Casimir inequalities for a spin-(½, ½, 1, 2) Heisenberg strip with four sites, one triangle and one pentagon per cell

Each cell n ∈ ℤ has spins aₙ, bₙ, cₙ and dₙ of lengths ½, ½, 1 and 2 (ħ = 1), and

H = Σₙ [aₙ·bₙ + aₙ·cₙ + cₙ·aₙ₊₁ + aₙ·aₙ₊₁ + bₙ·dₙ + dₙ·bₙ₊₁].

Bound the ground-state energy per cell, e, in exact rationals by adding angular momenta.

Bounds and percentage ranges are rounded outwards (lower ends down, upper ends up), but a fraction's decimal after ≈ is rounded to the nearest. The gap and percentages come from the printed bounds.

Averaged over n, let x = ⟨aₙ·bₙ⟩, y = ⟨aₙ·cₙ + cₙ·aₙ₊₁⟩/2, z = ⟨aₙ·aₙ₊₁⟩ and u = ⟨bₙ·dₙ + dₙ·bₙ₊₁⟩/2, so that e = x + 2y + z + 2u. A block here is two groups of spins, with one coupling inside each and one between them. The pairs in a group of total length A add up to [A(A + 1) − Σs(s + 1)]/2, and groups of lengths A ≥ B have a scalar product in [−B(A + 1), AB]. A block's lowest level, averaged over its images under the lattice's symmetries, is a linear inequality on the means, and a linear program combines these.

Single bonds give x ≥ −3/4, y ≥ −1, z ≥ −3/4 and u ≥ −3/2, so e ≥ −3/4 − 2 − 3/4 − 3 = −13/2 = −6.5.

Blocks of three spins:
- a₁·(b₁ + c₁) ≥ −½×(3/2 + 1), so x + y ≥ −5/4 (the last optimum had −7/4).
- With a₁ + a₂ of length 0 or 1, c₁·(a₁ + a₂) + 2 a₁·a₂ is at least 0 − 3/2 = −3/2 or −2 + 1/2 = −3/2, so y + z ≥ −3/4 (was −7/4).
- b₂·(d₁ + d₂) ≥ −½×(4 + 1), so u ≥ −5/4 (was −3/2).
Then e = (x + y) + (y + z) + 2u ≥ −5/4 − 3/4 − 5/2 = −9/2 = −4.5. An optimal point is x = −1/2, y = −3/4, z = 0, u = −5/4.

Blocks of four spins:
- a₂·(c₁ + b₂ + c₂) ≥ −½×(5/2 + 1), so x + 2y ≥ −7/4 (was −2).
- b₂·(d₁ + a₂ + d₂) ≥ −½×(9/2 + 1), so x + 2u ≥ −11/4 (was −3).
Then e = (1/2)(x + 2y) + (1/2)(x + 2u) + (y + z) + u ≥ −7/8 − 11/8 − 3/4 − 5/4 = −17/4 = −4.25. An optimal point is x = −1/4, y = −3/4, z = 0, u = −5/4. Such blocks of five or six gain nothing in x, y, z and u alone.

Bring in the uncoupled p = ⟨cₙ·cₙ₊₁⟩ and q = ⟨aₙ·cₙ₊₁ + cₙ·aₙ₊₂⟩/2, which must cancel in the end:
- With a₁ + c₁ + c₂ of length ½, 3/2 or 5/2, 5 a₂·(a₁ + c₁ + c₂) + a₁·c₁ + a₁·c₂ + c₁·c₂ is at least −15/4 − 2 = −23/4, −25/4 − 1/2 = −27/4 or −35/4 + 2 = −27/4, so 11y + 5z + p + q ≥ −27/4.
- With a₁ + c₁ of length ½ or 3/2, −3 c₂·(a₁ + c₁) + 2 a₁·c₁ is at least −3/2 − 2 = −7/2 or −9/2 + 1 = −7/2, so 2y − 3p − 3q ≥ −7/2.
Then e = (x + 2u) + (1/4)(y + z) + (3/20)(11y + 5z + p + q) + (1/20)(2y − 3p − 3q) ≥ −11/4 − 3/16 − 81/80 − 7/40 = −33/8 = −4.125. An optimal point is x = −1/2, y = −5/8, z = −1/8, u = −9/8, p = 1/4, q = 1/2.

Bring in the uncoupled r = ⟨aₙ·dₙ + dₙ·aₙ₊₁⟩/2 and t = ⟨dₙ·dₙ₊₁⟩, which must cancel in the end:
- With d₁ + a₂ + d₂ of length ½, 3/2, 5/2, 7/2 or 9/2, 9 b₂·(d₁ + a₂ + d₂) + d₁·a₂ + d₁·d₂ + a₂·d₂ is at least −51/4, −63/4, −71/4, −75/4 or −75/4, so 9x + 18u + 2r + t ≥ −75/4.
- a₂·(c₁ + c₂) ≥ −½×(2 + 1), so y ≥ −3/4.
- With a₁ + a₂ of length 0 or 1, −d₁·(a₁ + a₂) + 2 a₁·a₂ is at least 0 − 3/2 = −3/2 or −2 + 1/2 = −3/2, so z − r ≥ −3/4.
- d₁·d₂ ≤ 2×2, so t ≤ 4.
Then e = (1/9)(9x + 18u + 2r + t) + (5/27)y + (7/45)(11y + 5z + p + q) + (7/135)(2y − 3p − 3q) + (2/9)(z − r) − (1/9)t ≥ −25/12 − 5/36 − 21/20 − 49/270 − 1/6 − 4/9 = −439/108 ≈ −4.0648. An optimal point is x = −1/4, y = −3/4, z = 1/6, u = −67/54, p = 1, q = −1/3, r = 11/12, t = 4.

All two-group blocks of up to six among nine consecutive spins (ordered a₁, b₁, c₁, d₁, a₂, …), with 22 unknowns, give e ≥ −4.0621 from 10 inequalities, a separate certificate that is not printed. The uncoupled p, q, r and t were picked with hindsight, by trying subsets of the means in this program's certificate.

From above, take products of blocks in which two groups at full length are coupled to their least total spin. The projection theorem gives the moments, and a bond between blocks has their product. Periods of 1 and 2 cells were searched.
- Single spins, repeated every cell: point a₁, d₁ up and b₁, c₁ down. Then x = −1/4, y = −1/2, z = 1/4 and u = −1, so e ≤ −3.
- Pairs, repeated every cell: couple c₁ with a₁ to total spin ½, pointing up, so that ⟨a₁·c₁⟩ = −1, ⟨cᶻ₁⟩ = 2/3 and ⟨aᶻ₁⟩ = −1/6; couple d₁ with b₁ to total spin 3/2, pointing down, so that ⟨b₁·d₁⟩ = −3/2, ⟨dᶻ₁⟩ = −9/5 and ⟨bᶻ₁⟩ = 3/10. Then x = −1/20, y = (−1 − 1/9)/2 = −5/9, z = 1/36 and u = (−3/2 − 27/50)/2 = −51/50, so e ≤ −238/75 ≈ −3.1733.
- Up to five spins, repeated every two cells: couple d₁ + a₂ + d₂ (spin 9/2) with b₂ to total spin 4, pointing down, so that, for example, ⟨a₂·b₂⟩ = −11/36, ⟨d₁·b₂⟩ = −11/9, ⟨aᶻ₂⟩ = −22/45, ⟨dᶻ₁⟩ = −88/45 and ⟨bᶻ₂⟩ = 2/5; couple c₂ + c₃ (spin 2) with a₃ to total spin 3/2, pointing up, so that, for example, ⟨c₂·a₃⟩ = −3/4, ⟨cᶻ₂⟩ = 9/10 and ⟨aᶻ₃⟩ = −3/10; point b₁ up. Then x = (−3/20 − 11/36)/2 = −41/180, y = (−2×3/4 − 2×11/25)/4 = −119/200, z = 11/75 and u = (−2×44/45 − 2×11/9)/4 = −11/10, so e ≤ −781/225 ≈ −3.4711.

Numerically, locally translation-invariant density matrices on 8 spins certify e ≥ −3.989 (1 s for the best cluster tried), and a matrix-product state of bond dimension 32 certifies e ≤ −3.924 (2 s). The gap between the rational bounds −4.0621 (from all two-group blocks) and −781/225 is 0.591, about 15% of |e| ≈ 3.924. By the numerical bounds, the rational lower bound's own error is 12 to 24% of that gap.

The matrix-product state has x = −0.212, y = −0.711, z = 0.154, u = −1.222, p = 0.804, q = −0.249, r = 0.696 and t = 3.817 (uncertified). Its excess over −439/108, which includes its own error, is the sum of each inequality's slack times its multiplier:

inequality | slack | multiplier | product
9x + 18u + 2r + t ≥ −75/4 | 0.055 | 1/9 | 0.006
y ≥ −3/4 | 0.039 | 5/27 | 0.007
11y + 5z + p + q ≥ −27/4 | 0.254 | 7/45 | 0.040
2y − 3p − 3q ≥ −7/2 | 0.413 | 7/135 | 0.021
z − r ≥ −3/4 | 0.208 | 2/9 | 0.046
t ≤ 4 | 0.183 | 1/9 | 0.020

These products, from the rounded means, add up to 0.140.

With coupling J on the u bonds, e = x + 2y + z + 2Ju. Leaving out the uncoupled pairs, the inequalities above give:

J | optimal x, y, z, u | e ≥
0 to 1/2 | −3/4, −1/2, −1/4, −1 | −2 − 2J
1/2 to 4 | −1/4, −3/4, 0, −5/4 | −7/4 − (5/2)J